Is there a bond in the 10lδ state of CH⁶⁺?

An electron in ℝ³ has H = −½Δ − 6/r_A − 1/r_B in atomic units, with A and B fixed R apart. In ξ = (r_A+r_B)/R and η = (r_B−r_A)/R, the level that becomes 10l in the united atom, 10lδ, has axial angular momentum m = 2, one node in ξ and 6 nodes in η. With its energy E(R), does W = E + 6/R have a well, or dip under its limit at infinite R?

Bounds are rounded outwards (lower ones down, upper ones up), with distances after "good to" rounded up. The percentage and the limit on t come from the printed numbers, and are rounded down.

The levels 4dδ, 5fδ, … differ only in η nodes and never cross. At large R the first 6 go to A's n = 4 to 9, so 10lδ ends at −9/50 on A, with n = 10 and parabolic numbers n₁ = 1, n₂ = 6. There W ≈ −9/50 + 5/R − 25/(2R²) − 425/(6R³) (uncertified), which repels at long range through the charges 1 and 5 of the fragments.

With E = −2p²/R², 2r_Ar_B(H−E) is the sum of X = −∂(ξ²−1)∂ + 4/(ξ²−1) + p²(ξ²−1) − 7Rξ on ξ > 1 and Y = −∂(1−η²)∂ + 4/(1−η²) + p²(1−η²) − 5Rη on |η| < 1. X's second eigenvalue α and Y's seventh β grow with p and cancel at the level, so 10lδ lies above a trial energy exactly when α + β > 0 there. On Laguerre and Legendre series, X and Y are diagonal plus a sum of squares. Dropping the squares beyond a cut gives exact floors under α and β, and zeroing the coefficients beyond it gives ceilings. At R = 19, cuts at N Laguerre and L Legendre terms give:
N | L | W ≥ | W ≤ | above −9/50?
3 | 8 | −0.111 | 0.137 | yes
3 | 10 | −0.053 | 0.095 | yes
4 | 12 | 0.045 | 0.067 | yes
5 | 14 | 0.057 | 0.061 | yes
5 | 16 | 0.059 | 0.061 | yes

By the virial theorem the product RE falls as R grows, with slope −⟨−½Δ⟩. So a floor under E at R keeps W ≥ −9/50 inwards as far as (RE + 6)/(−9/50). From R = 150:
E(150) ≥ −0.188, so RW ≥ 150×(−0.188) + 6 = −22.2, good to 124.
E(124) ≥ −0.189, so RW ≥ 124×(−0.189) + 6 = −17.436, good to 97.
E(97) ≥ −0.192, so RW ≥ 97×(−0.192) + 6 = −12.624, good to 71.
E(71) ≥ −0.197, so RW ≥ 71×(−0.197) + 6 = −7.987, good to 45.
E(45) ≥ −0.209, so RW ≥ 45×(−0.209) + 6 = −3.405, good to 19.
E(19) ≥ −0.256, so RW ≥ 19×(−0.256) + 6 = 1.136, which isn't negative.
These 6 steps (90 ms) prove W ≥ −9/50 for all R ≤ 150. They exclude neither a well above −9/50 nor one beyond 150. The 5/R alone would allow steps of 5/(9/50) ≈ 27.8; the first is 26, and the shortest but the last 26.

At R = 19, E ≤ −0.2555 lies at least 0.0755 under −9/50, which is at least 23.9% of the repulsion 6/19. Multiplying both charges by t and dividing R by t multiplies E by t² and the repulsion by t³, so 10lδ would dip under its limit for t < 0.239.